The mixture A₄B in a three-dimensional trap, with Coulomb forces

Four bosons A of mass 2 and one particle B of mass 1 move in ℝ³, each with p²/2m + ½mx² (ħ = ω = 1). A pair at distance r has V = 1/r for AA and V = 1/r for AB. E is the ground-state energy.

Bounds, including those on the pairs' levels, are rounded outwards (lower ones down, upper ones up). The gap and its percentage come from the printed numbers.

The total mass is 8 + 1 = 9. Post's identity makes H − 3/2 a sum of pair terms ½wp² + ½kr² + V, with k = mm′/9 and w = (m + m′)²/(9mm′). Bazley's projection certifies their levels.
pair | number | k | w | √(wk) | first order | level ≥
AA | 6 | 4/9 | 4/9 | 0.44444 | 0.6667 + 1.1284 | 1.5601
AB | 4 | 2/9 | 1/2 | 0.3333 | 0.5000 + 0.9213 | 1.2185
So E ≥ 1.5 + 6 × 1.5601 + 4 × 1.2185 = 15.7346.

The internal kinetic energy of A₄ can be reshared, since any normalized mix of pᵢ − P/N, pⱼ − P′/N′ and two species' relative momentum is conjugate to r, with P and P′ their total momenta. A share s from N bosons of total mass M gives like pairs w = 4s/M, and n unlike pairs √w = Σ√(s(N − 1)²/Mn) + √((M + M′)²/9MM′n). A gives 0.89 (was 8/9) to AA and 0.11 (was 1/9) to AB (0.32 s to optimize).
pair | w, rounded down | √(wk) | first order | level ≥
AA | 0.89 × 1/2 ≥ 0.44500 | 0.4447 | 0.6671 + 1.1280 | 1.5604
AB | [√(0.11 × 9/32) + √(9/32)]² ≥ 0.49874 | 0.3329 | 0.4994 + 0.9219 | 1.2181
Now E ≥ 1.5 + 6 × 1.5604 + 4 × 1.2181 = 15.7348.

From above take exp(−½Σar²), with a = 0.25 for AA and 0.12 for AB. A pair has ⟨r²⟩ = (3/2)R and ⟨1/r⟩ = 2/√(πR), where R is its resistance in a network of conductances a. Modes within A have stiffness 4 × 0.25 + 1 × 0.12 = 1.12. Energies are rounded up.
pair | R | (3/4)a(1/m + 1/m′) | (3/4)kR | ⟨V⟩ | all such pairs
AA | 2/1.12 ≈ 1.7857 | 0.1875 | 0.5953 | 0.8445 | 9.7638
AB | (3/4)/1.12 + 1/0.4800 ≈ 2.753 | 0.1350 | 0.4589 | 0.6801 | 5.0960
With the centre of mass, E ≤ 16.3598.

So 15.7348 ≤ E ≤ 16.3598. The gap 0.6250 is 8.0% of the trial state's Σ|⟨V⟩| = 7.79, and resharing gained little. Gaussians of the unrounded widths overshoot the reshared levels by totals of 0.3978 for AA and 0.2271 for AB, leaving 0.0001 for the trial state's extra kinetic energy and rounding.

Scaling every V gives:
V for AB | A's share to AB | Post | reshared | upper
0.2/r | 0.11 | 9.468 | 9.468 | 9.508
4/r | 0.11 | 31.522 | 31.522 | 35.139